Bottom of the lowest band, from local energies, in an orthorhombic lattice with space group P2₁2₁2

A particle in the infinite continuum has H = −∇² + V, where

V = 0.3 C₁ + 0.4 C₂ − 0.2 C₃ + 0.3 C₄
C₁ = cos z
C₂ = cos x cos y
C₃ = cos y sin z
C₄ = sin x sin y sin z

The coordinates are the phases bᵢ·r of the cell's reciprocal basis, so ∇² = ∂x² + 0.75∂y² + 1.25∂z², with energies in units of ħ²b₁²/2m. Reciprocal vectors G = (h, j, l) have integer entries, and |G|² = h² + 0.75j² + 1.25l². Bound the least energy E₀, which is measured from V's mean.

Bounds are rounded outwards (lower ones down, upper ones up). Percentages come from the printed numbers.

Term by term V ≥ −(0.3×1 + 0.4×1 + 0.2×1 + 0.3×1) = −1.2, and subdividing the cell proves V ≥ v = −0.761. To improve on E₀ ≥ −0.761, write H = (∇ + ∇S)†·(∇ + ∇S) + ε, with S real and periodic. Here ε = V + ∇²S − |∇S|² is the local energy of exp(−S). The first term is nonnegative and annihilates exp(−S), so min ε ≤ E₀ ≤ max ε (Barta).

Build S from C₁, C₂, C₃ and C₄. Each symmetrized wave C below has −∇²C = tC, so its coefficient in ∇Cᵢ·∇Cⱼ is that in CᵢCⱼ times (tᵢ + tⱼ − t)/2.

wave | t | size at most
C₁ | 1.25 | 1
C₂ | 1.75 | 1
C₃ | 2 | 1
C₄ | 3 | 1
C₅ = cos x sin z | 2.25 | 1
C₆ = cos x cos y cos z | 3 | 1
C₇ = cos 2y | 3 | 1
C₈ = cos 2x | 4 | 1
C₉ = sin x sin 2y | 4 | 1
C₁₀ = cos 2z | 5 | 1
C₁₁ = cos x cos 2y sin z | 5.25 | 1
C₁₂ = cos y sin 2z | 5.75 | 1
C₁₃ = sin x sin y sin 2z | 6.75 | 1
C₁₄ = cos 2x cos 2y | 7 | 1
C₁₅ = cos 2y cos 2z | 8 | 1
C₁₆ = sin 2x sin 2y sin z | 8.25 | 1
C₁₇ = cos 2x cos 2z | 9 | 1
C₁₈ = sin x sin 2y cos 2z | 9 | 1
C₁₉ = cos 2x cos 2y cos 2z | 12 | 1

C₁² = 1/2 + (1/2) C₁₀, so |∇C₁|² = 5/8 − (5/8) C₁₀
C₁C₂ = C₆, so ∇C₁·∇C₂ = 0
C₁C₃ = (1/2) C₁₂, so ∇C₁·∇C₃ = −(5/8) C₁₂
C₁C₄ = (1/2) C₁₃, so ∇C₁·∇C₄ = −(5/8) C₁₃
C₂² = 1/4 + (1/4) C₇ + (1/4) C₈ + (1/4) C₁₄, so |∇C₂|² = 7/16 + (1/16) C₇ − (1/16) C₈ − (7/16) C₁₄
C₂C₃ = (1/2) C₅ + (1/2) C₁₁, so ∇C₂·∇C₃ = (3/8) C₅ − (3/8) C₁₁
C₂C₄ = (1/4) C₁₆, so ∇C₂·∇C₄ = −(7/16) C₁₆
C₃² = 1/4 + (1/4) C₇ − (1/4) C₁₀ − (1/4) C₁₅, so |∇C₃|² = 1/2 + (1/8) C₇ + (1/8) C₁₀ + (1/2) C₁₅
C₃C₄ = (1/4) C₉ − (1/4) C₁₈, so ∇C₃·∇C₄ = (1/8) C₉ + (1/2) C₁₈
C₄² = 1/8 − (1/8) C₇ − (1/8) C₈ − (1/8) C₁₀ + (1/8) C₁₄ + (1/8) C₁₅ + (1/8) C₁₇ − (1/8) C₁₉, so |∇C₄|² = 3/8 − (3/16) C₇ − (1/8) C₈ − (1/16) C₁₀ − (1/16) C₁₄ − (1/8) C₁₅ − (3/16) C₁₇ + (3/8) C₁₉

For S = s₁C₁ + s₂C₂ + s₃C₃ + s₄C₄, ε has mean −0.625 s₁² − 0.4375 s₂² − 0.5 s₃² − 0.375 s₄², and its terms include C₁ times 0.3 − 1.25 s₁, C₂ times 0.4 − 1.75 s₂, C₃ times −0.2 − 2 s₃ and C₄ times 0.3 − 3 s₄.

The coefficients 0.24, 8/35, −0.1 and 0.1 would make ∇²S cancel V. Tuned for a term-by-term estimate, S = 0.24 C₁ + 0.23 C₂ − 0.1 C₃ + 0.1 C₄ gives
ε = −0.06789375 − 0.0025 C₂ + 0.01725 C₅ − 0.00268125 C₇ + 0.00455625 C₈ + 0.0025 C₉ + 0.035375 C₁₀ − 0.01725 C₁₁ − 0.03 C₁₂ + 0.03 C₁₃ + 0.02376875 C₁₄ − 0.00375 C₁₅ + 0.020125 C₁₆ + 0.001875 C₁₇ + 0.01 C₁₈ − 0.00375 C₁₉.
The waves add up to at most 0.20539 in size, so E₀ ≥ −0.2733.

Tuned for the true minimum, S = 0.19 C₁ + 0.21 C₂ − 0.092 C₃ + 0.087 C₄ gives
ε = −0.048926625 + 0.0625 C₁ + 0.0325 C₂ − 0.016 C₃ + 0.039 C₄ + 0.01449 C₅ − 0.0023950625 C₇ + 0.003702375 C₈ + 0.002001 C₉ + 0.0219775625 C₁₀ − 0.01449 C₁₁ − 0.02185 C₁₂ + 0.0206625 C₁₃ + 0.0197668125 C₁₄ − 0.003285875 C₁₅ + 0.01598625 C₁₆ + 0.0014191875 C₁₇ + 0.008004 C₁₈ − 0.002838375 C₁₉.
At (0, π/2, 3π/2), ε ≈ −0.1211, and subdivision proves −0.1382 ≤ ε ≤ 0.097 everywhere.

Since min ε is concave in S, it can be maximized numerically, and then proved by subdivision. The listed waves join S in order of their terms' sizes in the last ε above. The shortfall is measured from the upper end of −0.066347 ≤ E₀ ≤ −0.066346, which Ritz's method and a Schur complement give in 502 fully symmetric functions (the ground state is positive, so it has that symmetry).

waves in S | rounded coefficients of C₁, C₂, C₃, C₄ | E₀ ≥ | relative shortfall | time
C₁, C₂, C₃ and C₄ | 0.19, 0.21, −0.093, 0.088 | −0.1380 | 108% | 0.1 s
+ C₁₀, C₁₂ | 0.23, 0.21, −0.093, 0.097 | −0.1127 | 70% | 0.1 s
+ C₁₃, C₁₄, C₁₆ | 0.23, 0.22, −0.098, 0.097 | −0.0923 | 39% | 0.3 s
+ C₅, C₈, C₁₁, C₁₅, C₁₈ | 0.23, 0.23, −0.099, 0.099 | −0.0764 | 15% | 0.6 s
+ C₆, C₇, C₉, C₁₇, C₁₉ | 0.23, 0.23, −0.099, 0.099 | −0.0736 | 11% | 0.95 s
+ 19 more from the previous row's ε | 0.23, 0.23, −0.100, 0.099 | −0.0685 | 3.2% | 1.2 s

Second-order perturbation theory gives −0.3²×(1/2)/1.25 − 0.4²×(1/4)/1.75 − 0.2²×(1/4)/2 − 0.3²×(1/8)/3 ≈ −0.06761, which is provably too low, by about 1.9% of |E₀|.

Scale V by λ, and compare the first row's bound and relative shortfall with those of the Schur complement on the 8 functions of least t, which lowers λV among the rest to a floor proved afresh for each λ. Barta's bounds use the unrounded coefficients.

λ | E₀ at most | floor of λV | rounded coefficients in S | Barta | Schur
0.25 | −0.004220278 | −0.191 | 0.059, 0.056, −0.025, 0.025 | −0.01003 (138%) | −0.004220326 (0.0011%)
1 | −0.066346 | −0.761 | 0.19, 0.21, −0.093, 0.088 | −0.1380 (108%) | −0.066394 (0.072%)
4 | −0.883 | −3.05 | 0.48, 0.62, −0.27, 0.23 | −1.268 (44%) | −0.923 (4.5%)
16 | −7.14 | −12.2 | 1.1, 1.5, −0.64, 0.54 | −7.88 (10%) | −10.30 (44%)

Barta's bound is the higher only at λ = 16.